The Neumann gap of a polyomino of 25 squares

· A · · · B · · ·
· C D E F G H I J
K L M N O P · · ·
Q R S T U V · · ·
W X · Y · · · · ·

With ∂ψ/∂n = 0 on the boundary of these 25 unit squares, the continuum −∇² has λ₁ = 0. Bound λ₂. Where is its eigenfunction steepest?

Bounds are rounded outwards (lower ones down, upper ones up). Widths come from the printed bounds.

Let m be the mean of ψ on a square. Over adjacent pairs, Σ(m − m′)² ≤ ∫|∇ψ|², and the variance within the squares is at most ∫|∇ψ|²/π². Adding the variances between and within them gives 1/λ₂ ≤ 1/a + 1/π², where a is the gap of the squares' graph Laplacian.

Dropping CL, DM, FO, GP, QR, RS, ST, TU, UV and WX leaves a tree. Join every pair of squares by its path. By Cauchy–Schwarz, 25/a is at most the largest total length of the paths through one link.

link | smaller side | sizes | each side's summed distances to it | total length
EN | ABCDEFGHIJ | 10, 15 | 24, 35 | 10×15 + 15×24 + 10×35 = 860
MN | KLMQRSWX | 8, 17 | 16, 45 | 8×17 + 17×16 + 8×45 = 768
EF | BFGHIJ | 6, 19 | 12, 56 | 6×19 + 19×12 + 6×56 = 678
LM | KLQRWX | 6, 19 | 9, 63 | 6×19 + 19×9 + 6×63 = 663
FG | BGHIJ | 5, 20 | 7, 75 | 5×20 + 20×7 + 5×75 = 615
GH | HIJ | 3, 22 | 3, 96 | 3×22 + 22×3 + 3×96 = 420
NO | OPUV | 4, 21 | 4, 61 | 4×21 + 21×4 + 4×61 = 412
KL | KQW | 3, 22 | 3, 85 | 3×22 + 22×3 + 3×85 = 387
DE | ACD | 3, 22 | 3, 68 | 3×22 + 22×3 + 3×68 = 336
HI | IJ | 2, 23 | 1, 118 | 2×23 + 23×1 + 2×118 = 305
KQ | QW | 2, 23 | 1, 107 | 2×23 + 23×1 + 2×107 = 283
CD | AC | 2, 23 | 1, 90 | 2×23 + 23×1 + 2×90 = 249
LR | RX | 2, 23 | 1, 88 | 2×23 + 23×1 + 2×88 = 245
OP | PV | 2, 23 | 1, 83 | 2×23 + 23×1 + 2×83 = 235
NT | TY | 2, 23 | 1, 66 | 2×23 + 23×1 + 2×66 = 201
IJ | J | 1, 24 | 0, 141 | 24 + 141 = 165
QW | W | 1, 24 | 0, 130 | 24 + 130 = 154
AC | A | 1, 24 | 0, 113 | 24 + 113 = 137
RX | X | 1, 24 | 0, 111 | 24 + 111 = 135
PV | V | 1, 24 | 0, 106 | 24 + 106 = 130
BG | B | 1, 24 | 0, 101 | 24 + 101 = 125
TY | Y | 1, 24 | 0, 89 | 24 + 89 = 113
OU | U | 1, 24 | 0, 85 | 24 + 85 = 109
MS | S | 1, 24 | 0, 77 | 24 + 77 = 101

So a ≥ 5/172 and λ₂ ≥ 0.0289. The full Laplacian has the diagonal (1, 1, 3, 3, 3, 3, 4, 2, 2, 1, 2, 4, 4, 4, 4, 3, 3, 4, 3, 4, 3, 2, 2, 2, 1). With 0.117 taken off it, the pivots are 0.883, 0.883, 1.75, 2.31, 2.45, 2.47, 2.35, 1.46, 1.20, 0.047, 1.88, 2.61, 2.70, 2.73, 2.47, −0.653, 2.23, 2.80, 2.14, 3.51, 3.28, 2.63, 1.25, 0.036, 0.066. Only P's is negative, so a > 0.117 and λ₂ ≥ 0.115. From above, try a bilinear ψ with these corner values:

  ·  −7  −7   ·   ·   9   9   ·   ·   ·
  ·  −7  −6  −3   1   7  10  15  20  21
 −9  −7  −6  −3   1   5   9  16  20  21
 −9  −8  −6  −3   0   3   4   ·   ·   ·
 −9  −9  −7  −3  −1   2   3   ·   ·   ·
−10  −9  −9  −2  −2   ·   ·   ·   ·   ·

Summed from A to Y, ∫|∇ψ|² = (4 + 24 + 6 + 54 + 96 + 160 + 88 + 220 + 124 + 6 + 16 + 16 + 54 + 76 + 88 + 120 + 4 + 30 + 76 + 40 + 60 + 12 + 4 + 16 + 10)/6 = 234, ∫ψ² = (1642 + 2766 + 1524 + 756 + 84 + 520 + 2206 + 5734 + 11404 + 15132 + 2458 + 1648 + 756 + 94 + 226 + 1050 + 2758 + 2040 + 850 + 130 + 66 + 330 + 3082 + 2608 + 148)/36 = 1667 and ∫ψ = 1/4. Without its mean, ψ gives λ₂ ≤ 0.141. On triangles of diameter h, Crouzeix–Raviart elements with Liu's correction, and conforming linear ones, give these lower and upper bounds:

h | edges | lower | upper | width/upper | time
1 | 166 | 0.121 | 0.140 | 14% | 8 ms
1/2 | 632 | 0.1264 | 0.1336 | 5.4% | 20 ms
1/4 | 2464 | 0.1285 | 0.1314 | 2.2% | 40 ms
1/8 | 9728 | 0.1293 | 0.1305 | 0.92% | 0.3 s (also bounding λ₃ to λ₆)

As the last mesh also gives λ₃ ≥ 0.324, the level is simple. An accurate trial state spends these percentages of its kinetic energy in each square, uncertified:

 · <1  ·  ·  ·  1  ·  ·  ·
 ·  1  4  6  9 12 17  7  1
 1  2  4  5  6  6  ·  ·  ·
<1  2  5  4  4  1  ·  ·  ·
<1  1  ·  1  ·  ·  ·  ·  ·

F, G and H take 38% of it, on 12% of the area.